Bounds on the spin states of ions of spin 1/2 and 1 joined by a ligand at 95°

The cluster has five orbitals and seven electrons, with model parameters in eV:
- ion A: orbital d₁ at ε = −1; U = 4
- ligand L: orbitals x and y at ε = −8; U = 4, J = 0.8
- ion B: orbitals d₁ and d₂ at ε = −3.8; U = 4, J = 0.6
Each atom has Σ εᵢnᵢ + U Σ nᵢ↑nᵢ↓, plus Kanamori's (U − 5J/2)nᵢnⱼ − 2J Sᵢ·Sⱼ + J(c†ᵢ↑c†ᵢ↓cⱼ↓cⱼ↑ + h.c.) for each pair of its orbitals. The hopping −t Σσ (c†ᵢσ cⱼσ + h.c.) has t = 1.11 for A(d₁)–L(x); t = −1.11 for B(d₁)–L(x); t = 1.01 for A(d₁)–L(y) and B(d₁)–L(y).

E(S) is this finite model's lowest energy with total spin S, measured from −22.4 eV, the rounded minimum without hopping. Which spin is lowest, and how much of the Hilbert space does a proof need?

Bounds are rounded outwards (lower ones down, upper ones up, after a tiny safety margin that can shift even round values). Differences and percentages come from the printed numbers, and those marked ≤ are rounded up.

Write n(s) for an atom with n electrons and spin s. The atomic multiplets used below are
- A: 0(0) at 0; 1(1/2) at −1; 2(0) at 2
- L: 2(1) at −14.4; 2(0) at −12.8 and −11.2; 3(1/2) at −16; 4(0) at −16
- B: 1(1/2) at −3.8; 2(1) at −5.4; 2(0) at −4.2; 3(1/2) at −2.4

Sort the states of spin S into classes by the multiplet on each atom. If a state's parts have lengths xₖ, then ⟨H⟩ ≥ Σ fₖxₖ² − 2Σ τₖₗxₖxₗ, where fₖ is class k's atomic energy and τₖₗ, for l < k, is the norm of the hopping between two classes. So this comparison matrix's lowest eigenvalue bounds E(S) from below. H also conserves the parity of the electron count in each of {A(d₁), L(x), L(y), B(d₁)} and B(d₂), so each parity sector can have its own matrix, and E(S) is at least the least of their bounds. Numerically a lowest state lies in (even, odd) for S = 1/2 and 3/2. There the matrix has 10 classes for S = 1/2 and four classes for S = 3/2.

class | A L B | f | τ to earlier rows, S = 1/2 | τ to earlier rows, S = 3/2 | x² at the bound, S = 3/2 | true weight
1 | 1(1/2) 4(0) 2(1) | 0 | – | – | 0.742 | 0.742
2 | 1(1/2) 4(0) 2(0) | 1.2 | – | no such state | – | –
3 | 1(1/2) 3(1/2) 3(1/2) | 3 | 1.50 to 1, 1.50 to 2 | 1.50 to 1 | 0.122 | 0.122
4 | 2(0) 3(1/2) 2(1) | 3 | 1.50 to 1 | 1.50 to 1 | 0.122 | 0.122
5 | 0(0) 4(0) 3(1/2) | 4 | 2.12 to 3 | no such state | – | –
6 | 2(0) 3(1/2) 2(0) | 4.2 | 1.50 to 2 | no such state | – | –
7 | 2(0) 4(0) 1(1/2) | 4.6 | 1.84 to 4, 1.06 to 6 | no such state | – | –
8 | 2(0) 2(1) 3(1/2) | 7.6 | 1.50 to 3, 0.750 to 4, 1.30 to 6 | 1.50 to 3, 1.50 to 4 | 0.014 | 0.014
9 | 2(0) 2(0) 3(1/2) | 9.2 | 1.50 to 3, 1.30 to 4, 0.750 to 6 | no such state | – | –
10 | 2(0) 2(0) 3(1/2) | 10.8 | 1.50 to 3, 1.30 to 4, 0.750 to 6 | no such state | – | –

With their entries unrounded, the matrices' lowest eigenvalues are at least −1.8414 and −1.2159. Next, keep all states below a cut in f. Alone they give an upper bound. Keeping their coupling to the rest, whose own block is replaced by floors from its comparison matrix, gives a lower bound. For S = 3/2 the cuts keep 1, 1, 7 and 10 of 10 states. The last row is a verified diagonalization, and the others took 0.1 s in all.

method | E(1/2) | E(3/2)
classes by charge alone | ≥ −2.133 | ≥ −1.242
classes by multiplet | ≥ −2.255 | ≥ −1.242
classes by multiplet and parity | ≥ −1.842 | ≥ −1.216
cut at 1 eV | [−1.842, 0.001] | [−1.216, 0.001]
cut at 3 eV | [−1.842, 0.001] | [−1.216, 0.001]
cut at 6 eV | [−1.204, −1.100] | [−1.215, −1.098]
cut at 10 eV | [−1.204, −1.202] | [−1.215, −1.214]
all states | [−1.2040, −1.2039] | [−1.2149, −1.2148]

For S = 3/2 the multiplet bound in the sector shown misses the last row's upper end by 0.0011 eV, or 0.091% of |E(3/2)|, which measures the gain from hopping. Making the true state's couplings between classes all negative changes nothing, so the slack comes from its parts not attaining the norms and floors. Finer classes needn't help: for S = 1/2, splitting the charge classes by multiplet lowers the bound. The ground state is a quartet, and the doublet is 10.8 to 11.0 meV higher. Given its upper bound, the rows down to the cut at 6 eV already exclude the other spin shown. Comparing the bounds by multiplet and parity with each other would wrongly favour S = 1/2.

With every hopping scaled, the bound by multiplet and parity and a numerical eigenvector give these brackets.

factor | E(1/2) | E(3/2) | width/|E(3/2)|
0.25 | [−0.0968, −0.0920] | [−0.09214, −0.09212] | ≤0.03%
0.5 | [−0.419, −0.349] | [−0.35090, −0.35077] | 0.037%
1.5 | [−3.858, −2.316] | [−2.3437, −2.3411] | 0.11%
2 | [−6.501, −4.116] | [−3.6054, −3.6011] | 0.12%